Bounds on the charge gap of a C₁₂H₁₂ hydrocarbon with one hexagon in the Hubbard model

The molecule is C₁₂H₁₂, with the SMILES C=CC(=C)C(=C)c1ccccc1. Its 12 carbons, numbered in that order, have one π orbital each, and the 12 bonds are 1–2–3–4, 5–6, 7–8–9–10–11–12, 3–5, 5–7 and 7–12. The Hamiltonian is H = −t Σ hᵢⱼ + U Σ nᵢ↑nᵢ↓, where hᵢⱼ = Σσ (c†ᵢσ cⱼσ + h.c.) hops along a bond. Here t = 1 and U = 6, so energies are in units of t.

E(N) is the lowest energy of this finite lattice model with N π electrons and any spin. We bound Δ = E(13) + E(11) − 2E(12), the model's ionization energy less its electron affinity.

Bounds are rounded outwards (lower ones down, upper ones up). Differences and percentages come from the printed numbers.

The Hückel levels are ±2.2638, ±1.8478, ±1.2793, ±1, ±0.7654 and ±0.4883, so 12 free electrons close a shell below a gap of 0.9766. Atom by atom, the frontier orbitals are (0.36, 0.18, −0.28, −0.57, 0.25, 0.52, −0.12, −0.16, 0.04, 0.18, 0.04, −0.16) at −0.4883 and (0.36, −0.18, −0.28, 0.57, −0.25, 0.52, −0.12, 0.16, 0.04, −0.18, 0.04, 0.16) at 0.4883. The graph is bipartite, so particle–hole symmetry gives E(13) = E(11) + 6.

energy | N = 11 | N = 12 | N = 13 | second difference
free electrons | −14.8009 | −15.2892 | −14.8009 | 0.9766
least interaction energy | 0 | 0 | 6 | 6
best determinant found (upper bounds) | −4.829 | −3.865 | 1.171 | 4.072
Lanczos vector (upper bounds) | −6.501 | −5.116 | −0.501 | 3.230

The Lanczos vectors have spins 1/2, 0 and 1/2. To prove Δ > 0, lower bounds on E(11) and E(13) must add up to more than 2×(−5.116) = −10.232. For each N we minimize ⟨H⟩ over moments for which ⟨A†B⟩ is a positive semidefinite matrix and ⟨A†(Σnᵢ − N)⟩ = 0, averaging over the symmetry (8↔12, 9↔11), and verify the dual solution in interval arithmetic. For N = 11 and 13 every multiplet has a member with total Sᶻ = ½, so that is fixed too. Rung 0 draws A and B from 1, cᵢσ, nᵢ, nᵢ↑nᵢ↓, cᵢ↑cᵢ↓ and the spins Sᵢ, and each later rung adds a family, all together with adjoints, spin-rotated images and i ↔ j.

rung | added | most moments | seconds | E(11) ≥ | E(12) ≥ | E(13) ≥ | Δ ≥ | Δ ≤
0 | – | 648 | 2.3 | −14.801 | −15.290 | −8.801 | −13.370 | 23.578
1 | nᵢ↓cᵢ↑ on the 12 atoms | 932 | 2.4 | −8.139 | −6.263 | −2.139 | −0.046 | 5.524
2 | Sᶻᵢcⱼ↑ + S⁻ᵢcⱼ↓ on the 12 bonds | 1898 | 15 | −7.369 | −5.637 | −1.369 | 1.494 | 4.272
3 | Sᶻᵢcₖ↑ + S⁻ᵢcₖ↓ on the 15 pairs i, k two bonds apart | 3955 | 80 | −7.175 | −5.357 | −1.175 | 1.882 | 3.712
4 | Sᵢ×Sⱼ on the 12 bonds | 4095 | 98 | −7.175 | −5.352 | −1.175 | 1.882 | 3.702

Rung 2 is the first to prove Δ > 0. By the last, 12 electrons are favoured over both 11 and 13 for every chemical potential between −5.116 + 7.175 = 2.059 and −1.175 + 5.116 = 3.941. From rung 2 on, the interaction provably widens the free gap of 0.9766. Rung 3 shows that the determinants' 4.072 is too high. The last brackets on the three energies are 0.674, 0.236 and 0.674 wide, which makes that on Δ 1.820 wide, or 56% of the trial states' |Δ|.

Rung 2 gives these bounds when it is told less about the sector.

rung 2 with | E(11) ≥ | E(12) ≥ | E(13) ≥ | Δ ≥ | Δ ≤
no condition on Sᶻ | −7.401 | −5.637 | −1.401 | 1.430 | 4.272
only ⟨Σnᵢ⟩ = N | −7.401 | −5.637 | −1.401 | 1.430 | 4.272

These are some of the last rung's uncertified moments, with the symmetry-averaged trial states' in brackets.

moment | N = 11 | N = 12 | N = 13
⟨n₁⟩ | 0.958 (0.984) | 1.000 (1.000) | 1.042 (1.016)
⟨n₂⟩ | 0.935 (0.975) | 1.000 (1.000) | 1.065 (1.025)
⟨n₃⟩ | 0.885 (0.912) | 1.000 (1.000) | 1.115 (1.088)
⟨n₄⟩ | 0.942 (0.950) | 1.000 (1.000) | 1.058 (1.050)
⟨n₅⟩ | 0.881 (0.818) | 1.000 (1.000) | 1.119 (1.183)
⟨n₆⟩ | 0.940 (0.913) | 1.000 (1.000) | 1.060 (1.087)
⟨n₇⟩ | 0.880 (0.842) | 1.000 (1.000) | 1.120 (1.158)
Σ⟨nᵢ↑nᵢ↓⟩ | 0.533 (0.584) | 0.731 (0.721) | 1.533 (1.584)

For other values of U rung 2 gives:

U | E(11) | E(12) | E(13) | Δ ≥ | trial Δ | Δ ≤
1 | [−12.597, −12.512] | [−12.584, −12.533] | [−11.597, −11.512] | 0.872 | 1.042 | 1.144
2 | [−10.910, −10.640] | [−10.426, −10.257] | [−8.910, −8.640] | 0.694 | 1.234 | 1.572
4 | [−8.688, −8.028] | [−7.445, −7.019] | [−4.688, −4.028] | 0.662 | 1.982 | 2.834
8 | [−6.516, −5.568] | [−4.480, −3.975] | [1.484, 2.432] | 2.918 | 4.814 | 5.824
16 | [−4.938, −3.976] | [−2.391, −2.065] | [11.062, 12.024] | 10.254 | 12.178 | 12.830